A sum of squares for five Pauli strings on two qubits

Each site has a spin ½ with Pauli matrices X, Y, Z, and a string is a product of these. Enclose the lowest eigenvalue E₀ of
  (a) H = −X₁ − 3X₁X₂ − 2Z₁X₂ − X₁Z₂ + 2Z₁Y₂
  (b) H = −2X₁ + 3X₁X₂ + 2Z₁X₂ + X₁Z₂ − 2Z₁Y₂
  (c) H = 2X₁ − 3X₁X₂ + 4Z₁X₂ − 4X₁Z₂ + 3Z₁Y₂

Bounds are rounded outwards (lower ones down, upper ones up). Unless stated otherwise, percentages come from the rounded numbers as printed.

(a) Giving each term its own lowest eigenvalue, E₀ ≥ −9. The aim is to write the energy as a constant plus squares A†A, whose means cannot be negative. In A†A, two strings with real coefficients leave a cross term only if they commute, and a relative factor i reverses that. Take
  A₁ = 3 − 10Z₁X₂ + 9iY₁ − iY₂ + 3Y₁Y₂
    A₁†A₁ = 200 − 60Z₁X₂ − 180X₁X₂ − 20Z₁Z₂ − 60X₁Z₂
  A₂ = 3X₂ − 8Z₁ − Z₂ − 6Y₂ + 3iY₁
    A₂†A₂ = 119 − 48Z₁X₂ + 16Z₁Z₂ + 96Z₁Y₂ − 48X₁
Let W = 4A₁†A₁ + 5A₂†A₂, and compare it with the energy term by term:
operator | coefficient in W | in 240H
X₁ | 5·(−48) = −240 | −240
X₁X₂ | 4·(−180) = −720 | −720
Z₁X₂ | 4·(−60) + 5·(−48) = −480 | −480
X₁Z₂ | 4·(−60) = −240 | −240
Z₁Y₂ | 5·96 = 480 | 480
Z₁Z₂ | 4·(−20) + 5·16 = 0 | 0
1 | 4·200 + 5·119 = 1395 | 0
So 240H = W − 1395. As ⟨W⟩ ≥ 0, E₀ ≥ −93/16 = −5.8125.

For an upper bound, take the state (unnormalized, with Z = 1 on ↑):
  (2 + 2i)|↑↑⟩ + 3|↑↓⟩ + 3|↓↑⟩ + 2i|↓↓⟩ on sites 1 and 2, with ⟨X₁⟩ = ⟨X₁Z₂⟩ = ⟨Z₁X₂⟩ = 2/5, ⟨X₁X₂⟩ = 13/15, ⟨Z₁Y₂⟩ = −4/5
This gives ⟨H⟩ = −2/5 − 3·(13/15) − 2·(2/5) − 2/5 + 2·(−4/5) = −29/5 = −5.8.

Hence −5.8125 ≤ E₀ ≤ −5.8, a gap of 0.22% of the trial energy's depth below the spectrum's mean (at 0). Numerically (uncertified) E₀ ≈ −5.8049, so the lower bound has 61% of the slack. Of the unrounded lower bound's slack in the ground state, in shares rounded to add up, the squares in turn hold 3%, 97%.

(b) Term by term, E₀ ≥ −10. Take
  A₁ = X₁X₂ − 3Z₁X₂ − 3X₁Z₂ + 9Z₁Z₂ − 10Y₁Y₂
    A₁² = 200 + 20Z₁Z₂ + 60X₁Z₂ + 60Z₁X₂ + 180X₁X₂
  A₂ = 6X₁X₂ − 8X₂ − 2Y₂ − 2iY₁ + 6iZ₁Z₂ − iZ₁Y₂
    A₂†A₂ = 145 − 96X₁ + 48Z₁X₂ − 96Z₁Y₂ − 16Z₁Z₂
Let W = 4A₁² + 5A₂†A₂:
operator | in W | in 240H
X₁ | 5·(−96) = −480 | −480
X₁X₂ | 4·180 = 720 | 720
Z₁X₂ | 4·60 + 5·48 = 480 | 480
X₁Z₂ | 4·60 = 240 | 240
Z₁Y₂ | 5·(−96) = −480 | −480
Z₁Z₂ | 4·20 + 5·(−16) = 0 | 0
1 | 4·200 + 5·145 = 1525 | 0
So 240H = W − 1525. Thus E₀ ≥ −305/48 ≥ −6.3542.

For an upper bound, take the state:
  (3 + 2i)|↑↑⟩ − 4|↑↓⟩ + (2 − i)|↓↑⟩ + (−3 − 2i)|↓↓⟩ on sites 1 and 2, with ⟨X₁⟩ = 32/47, ⟨X₁X₂⟩ = −42/47, ⟨X₁Z₂⟩ = ⟨Z₁X₂⟩ = −16/47, ⟨Z₁Y₂⟩ = 30/47
This gives ⟨H⟩ = −2·(32/47) + 3·(−42/47) + 2·(−16/47) − 16/47 − 2·(30/47) = −298/47 ≤ −6.3404.

Hence −6.3542 ≤ E₀ ≤ −6.3404, a gap of 0.22% of the trial energy's depth below the spectrum's mean (at 0). Numerically E₀ ≈ −6.3506, so the upper bound has 74% of the slack. The squares hold 16%, 84%.

(c) Term by term, E₀ ≥ −16. Take
  A₁ = 2Y₁X₂ − 2Y₁Z₂ + X₁Y₂ + 3Z₁Y₂
    A₁² = 18 + 4Z₁Z₂ − 12X₁Z₂ + 4Z₁X₂ − 12X₁X₂
  A₂ = 3X₁ − 2Z₁X₂ − 5iY₁X₂ + 3iX₁Z₂ + iX₁Y₂
    A₂†A₂ = 48 + 30Z₁X₂ + 20X₁ + 30Z₁Y₂ − 10Z₁Z₂
Let W = 5A₁² + 2A₂†A₂:
operator | in W | in 20H
X₁ | 2·20 = 40 | 40
X₁X₂ | 5·(−12) = −60 | −60
Z₁X₂ | 5·4 + 2·30 = 80 | 80
X₁Z₂ | 5·(−12) = −60 | −80
Z₁Y₂ | 2·30 = 60 | 60
Z₁Z₂ | 5·4 + 2·(−10) = 0 | 0
1 | 5·18 + 2·48 = 186 | 0
So 20H = W − 186 − 20X₁Z₂. As ⟨W⟩ ≥ 0 and no string's mean exceeds 1 in size, E₀ ≥ (−186 − 20)/20 = −103/10 = −10.3.

For an upper bound, take the state:
  (5 − 2i)|↑↑⟩ + (−6 − 2i)|↑↓⟩ + (2 − 3i)|↓↑⟩ + 7|↓↓⟩ on sites 1 and 2, with ⟨X₁⟩ = −52/131, ⟨X₁X₂⟩ = 58/131, ⟨X₁Z₂⟩ = 116/131, ⟨Z₁X₂⟩ = −80/131, ⟨Z₁Y₂⟩ = −86/131
This gives ⟨H⟩ = 2·(−52/131) − 3·(58/131) + 4·(−80/131) − 4·(116/131) + 3·(−86/131) = −1320/131 ≤ −10.0763.

Hence −10.3 ≤ E₀ ≤ −10.0763, a gap of 2.2% of the trial energy's depth below the spectrum's mean (at 0). Numerically E₀ ≈ −10.1098, so the lower bound has 85% of the slack. The squares hold 28%, 5%, and the leftover terms 67%.